Euler–Rayleigh sums for a finite-range well in three dimensions

(a) A particle in three dimensions has H = p² − λv, with ħ = 1, v = 2 − r³ for r < 1 and v = 0 beyond. Enclose the coupling λ₁ above which it has a negative level. Also bound the next such coupling λ₂ with the same symmetry.
(b) Enclose the coupling λ₁ above which it has a negative level with angular momentum ℓ = 2. The rest is as in (a).
(c) Enclose the coupling λ₁ above which it has a negative level with angular momentum ℓ = 3. The rest is as in (a).

Bounds are rounded outwards (lower ones down, upper ones up). Gaps and percentages come from the rounded numbers as printed.

(a) The lowest state f is radial. Here ∇²f = f″ + 2f′/r, with weight r². At zero energy f ∝ 1/r outside, so f′(1) = −f(1). The regular solution of −∇²f = λvf is Σ(−λ)ᵏfₖ, with f₀ = 1, and each rⁿ in vfₖ puts rⁿ⁺²/((n + 2)(n + 3)) into fₖ₊₁. With cₖ = fₖ(1) + fₖ′(1), Σ(−λ)ᵏcₖ is entire of order ½ and equals Π(1 − λ/λⱼ). Newton's identities give sₖ = Σλⱼ⁻ᵏ, and sₖ^(−1/k) < λ₁ < sₖ₋₁/sₖ.

Order 1:
  f₁ = r²/3 − r⁵/30
  c₁ = 1 − 1/5 = 4/5
  s₁ = c₁ = 4/5
so λ₁ ≥ 1.25.

Order 2:
  f₂ = r⁴/30 − r⁷/140 + r¹⁰/3300
  c₂ = 1/6 − 2/35 + 1/300 = 79/700
  s₂ = c₁s₁ − 2c₂ = 16/25 − 79/350 = 29/70
so λ₁ ≥ 1.553 and λ₁ ≤ 1.932.

Order 3:
  f₃ = r⁶/630 − r⁹/1890 + 179r¹²/3603600 − r¹⁵/792000
  c₃ = 1/90 − 1/189 + 179/277200 − 1/49500 = 26801/4158000
  s₃ = c₁s₂ − c₂s₁ + 3c₃ = 58/175 − 79/875 + 26801/1386000 = 2063/7920
so λ₁ ≥ 1.56582 and λ₁ ≤ 1.59048.

So 1.56582 ≤ λ₁ ≤ 1.59048, a gap of 1.6% of λ₁ itself. Numerically (uncertified) λ₁ ≈ 1.566752. On the same scale the lower bounds 1.25000, 1.55300 and 1.56582 miss it by 20%, 0.88% and 0.059%, and the upper bounds 1.93200 and 1.59048 by 23% and 1.5%.

Removing the first term from s₂, which works best, gives λ₂ ≥ (29/70 − 1/1.59048²)^(−1/2) ≥ 7.2, against about 13.2 (uncertified).

(b) Writing ψ = r²Yf(r), with Y a spherical harmonic, makes f a radial function in 7 dimensions, with ∇²f = f″ + 6f′/r and weight r⁶. At zero energy f ∝ 1/r⁵ outside, so f′(1) = −5f(1). The regular solution of −∇²f = λvf is Σ(−λ)ᵏfₖ, with f₀ = 1, and each rⁿ in vfₖ puts rⁿ⁺²/((n + 2)(n + 7)) into fₖ₊₁. With cₖ = fₖ(1) + fₖ′(1)/5, Σ(−λ)ᵏcₖ is entire of order ½ and equals Π(1 − λ/λⱼ).

Order 1:
  f₁ = r²/7 − r⁵/50
  c₁ = 1/5 − 1/25 = 4/25
  s₁ = c₁ = 4/25
so λ₁ ≥ 6.25.

Order 2:
  f₂ = r⁴/126 − 8r⁷/3675 + r¹⁰/7500
  c₂ = 1/70 − 32/6125 + 1/2500 = 1159/122500
  s₂ = c₁s₁ − 2c₂ = 16/625 − 1159/61250 = 409/61250
so λ₁ ≥ 12.2 and λ₁ ≤ 24.

Order 3:
  f₃ = r⁶/4158 − 271r⁹/2778300 + 449r¹²/37485000 − r¹⁵/2250000
  c₃ = 1/1890 − 271/992250 + 449/11025000 − 1/562500 = 146323/496125000
  s₃ = c₁s₂ − c₂s₁ + 3c₃ = 818/765625 − 1159/765625 + 146323/165375000 = 1483/3375000
so λ₁ ≥ 13.15 and λ₁ ≤ 15.2.

So 13.15 ≤ λ₁ ≤ 15.20, a gap of 15% of λ₁ itself. Numerically (uncertified) λ₁ ≈ 13.411. On the same scale the lower bounds 6.25, 12.20 and 13.15 miss it by 53%, 9.0% and 1.9%, and the upper bounds 24.00 and 15.20 by 79% and 13%.

Removing the first term from s₂, which works best, gives λ₂ ≥ (409/61250 − 1/15.2²)^(−1/2) ≥ 20.6, against about 36.3 (uncertified).

(c) Writing ψ = r³Yf(r), with Y a spherical harmonic, makes f a radial function in 9 dimensions, with ∇²f = f″ + 8f′/r and weight r⁸. At zero energy f ∝ 1/r⁷ outside, so f′(1) = −7f(1). The regular solution of −∇²f = λvf is Σ(−λ)ᵏfₖ, with f₀ = 1, and each rⁿ in vfₖ puts rⁿ⁺²/((n + 2)(n + 9)) into fₖ₊₁. With cₖ = fₖ(1) + fₖ′(1)/7, Σ(−λ)ᵏcₖ is entire of order ½ and equals Π(1 − λ/λⱼ).

Order 1:
  f₁ = r²/9 − r⁵/60
  c₁ = 1/7 − 1/35 = 4/35
  s₁ = c₁ = 4/35
so λ₁ ≥ 8.7.

Order 2:
  f₂ = r⁴/198 − 13r⁷/8820 + r¹⁰/10200
  c₂ = 1/126 − 13/4410 + 1/4200 = 461/88200
  s₂ = c₁s₁ − 2c₂ = 16/1225 − 461/44100 = 23/8820
so λ₁ ≥ 19.5 and λ₁ ≤ 43.9.

Order 3:
  f₃ = r⁶/7722 − 97r⁹/1746360 + 313r¹²/42732900 − r¹⁵/3366000
  c₃ = 1/4158 − 194/1528065 + 313/15743700 − 1/1071000 = 688339/5195421000
  s₃ = c₁s₂ − c₂s₁ + 3c₃ = 23/77175 − 461/771750 + 688339/1731807000 = 6799/69272280
so λ₁ ≥ 21.67 and λ₁ ≤ 26.57.

So 21.67 ≤ λ₁ ≤ 26.57, a gap of 22% of λ₁ itself. Numerically (uncertified) λ₁ ≈ 22.429. On the same scale the lower bounds 8.70, 19.50 and 21.67 miss it by 61%, 13% and 3.4%, and the upper bounds 43.90 and 26.57 by 96% and 18%.

Removing the first term from s₂, which works best, gives λ₂ ≥ (23/8820 − 1/26.57²)^(−1/2) ≥ 28.9, against about 50.8 (uncertified).